Extinction rate of a population with dormancy

Each site of an infinite chain is empty (0) or holds a particle (active, A, or dormant, D). Strings of adjacent sites change as follows:
A → 0 at rate 1
A → D at rate 1.5
D → A at rate 0.25
A0 → AA and 0A → AA at rate 0.5 each
D → 0 at rate 1
Bound the gap α above the empty state: the supremum of the rates at which the mean particle number decays exponentially from every finite start.

Bounds are rounded outwards (lower ones down, upper ones up). Percentages come from the printed bounds.

Let [w] count the occurrences of a pattern w, with * for any site, and let a prime denote the expected rate of change. Empty sites can be eliminated, as in [A0] = [A] − [AA] − [AD]. Then
[A]′ = −1.5[A] + 0.25[D] − [AA] − 0.5[AD] − 0.5[DA]
[D]′ = 1.5[A] − 1.25[D]
[AA]′ = [A] − 6[AA] − 0.25[AD] − 0.25[DA] + [A*A] − [AAA] − [ADA]
[AD]′ = 1.5[AA] − 3.75[AD] + 0.25[DD] + 0.5[A*D] − 0.5[AAD] − 0.5[ADD]
[DA]′ = 1.5[AA] − 3.75[DA] + 0.25[DD] + 0.5[D*A] − 0.5[DAA] − 0.5[DDA]
[DD]′ = 1.5[AD] + 1.5[DA] − 2.5[DD]

Lower bounds. These equations need not close. It is enough to find a combination F, at least a multiple of the particle number, with F′ ≤ −γF in every finite configuration; then α ≥ γ.
- F = 2[A] + [D] has F′ = −1.5[A] − 0.75[D] − 2[AA] − [AD] − [DA]. On the configurations A, D, AA, AD, DA, DD, −F′/F is 0.75, 0.75, 1.25, 1.08, 1.08, 0.75. In general −F′ − 0.75F = 2[AA] + [AD] + [DA] ≥ 0, so α ≥ 0.75.
- F = 50[A] + 31[D] − 15[AA] − 9[AD] − 9[DA] − 3[DD] = 35[A] + 28[D] + 9[0A] + 3[0D] + 6[A0] has F′ = −43.5[A] − 26.25[D] + 13[AA] + 8[AD] + 8[DA] + 3[DD] − 15[A*A] − 4.5[A*D] + 15[AAA] + 4.5[AAD] + 15[ADA] + 4.5[ADD] − 4.5[D*A] + 4.5[DAA] + 4.5[DDA]. On the configurations A, D, AA, AD, DA, DD, −F′/F is 0.87, 0.85, 0.87, 0.86, 0.86, 0.84. In general −F′ − 0.83F = 1.45[A] + 0.01[D] + 0.53[0A] + 0.51[0D] + 0.02[A0] + 15[A0A] + 4.5[A0D] + 4.5[D0A] ≥ 0, so α ≥ 0.83.

Upper bounds. Ending the process once its particles span more than 2 sites only speeds the decay. The shapes A, D, AA, AD, DA, DD then have the generator G = [[−3.5,1.5,1,0,0,0], [0.25,−1.25,0,0,0,0], [2,0,−6,1.5,1.5,0], [1,1,0.25,−4.25,0,1.5], [1,1,0.25,0,−4.25,1.5], [0,2,0,0.25,0.25,−2.5]]. The vector f = (10, 9, 12, 14, 14, 16) has −Gf = (9.5, 8.75, 10, 13.5, 13.5, 15) ≤ 0.973f, so α ≤ 0.973. Widths 1, 2, 3, 5, 7 with f optimized give 1.10, 0.964, 0.894, 0.8580, 0.85440 (the last in 2 s).

An F with F′ ≥ −γF likewise gives α ≤ γ. Linear programs over the patterns up to each length, verified in integers, give:
length | α ≥ | α ≤ | seconds
1 | 0.750 | 1.00 | 0.2
2 | 0.8525 | 0.898 | 0.2
3 | 0.85398 | 0.867 | 0.3
4 | 0.85405 | 0.8578 | 0.7
5 | 0.85405 | 0.8552 | 9

So 0.85405 ≤ α ≤ 0.85440, a width of 0.041% of the upper bound. Counts of single sites reach 88% of the upper bound.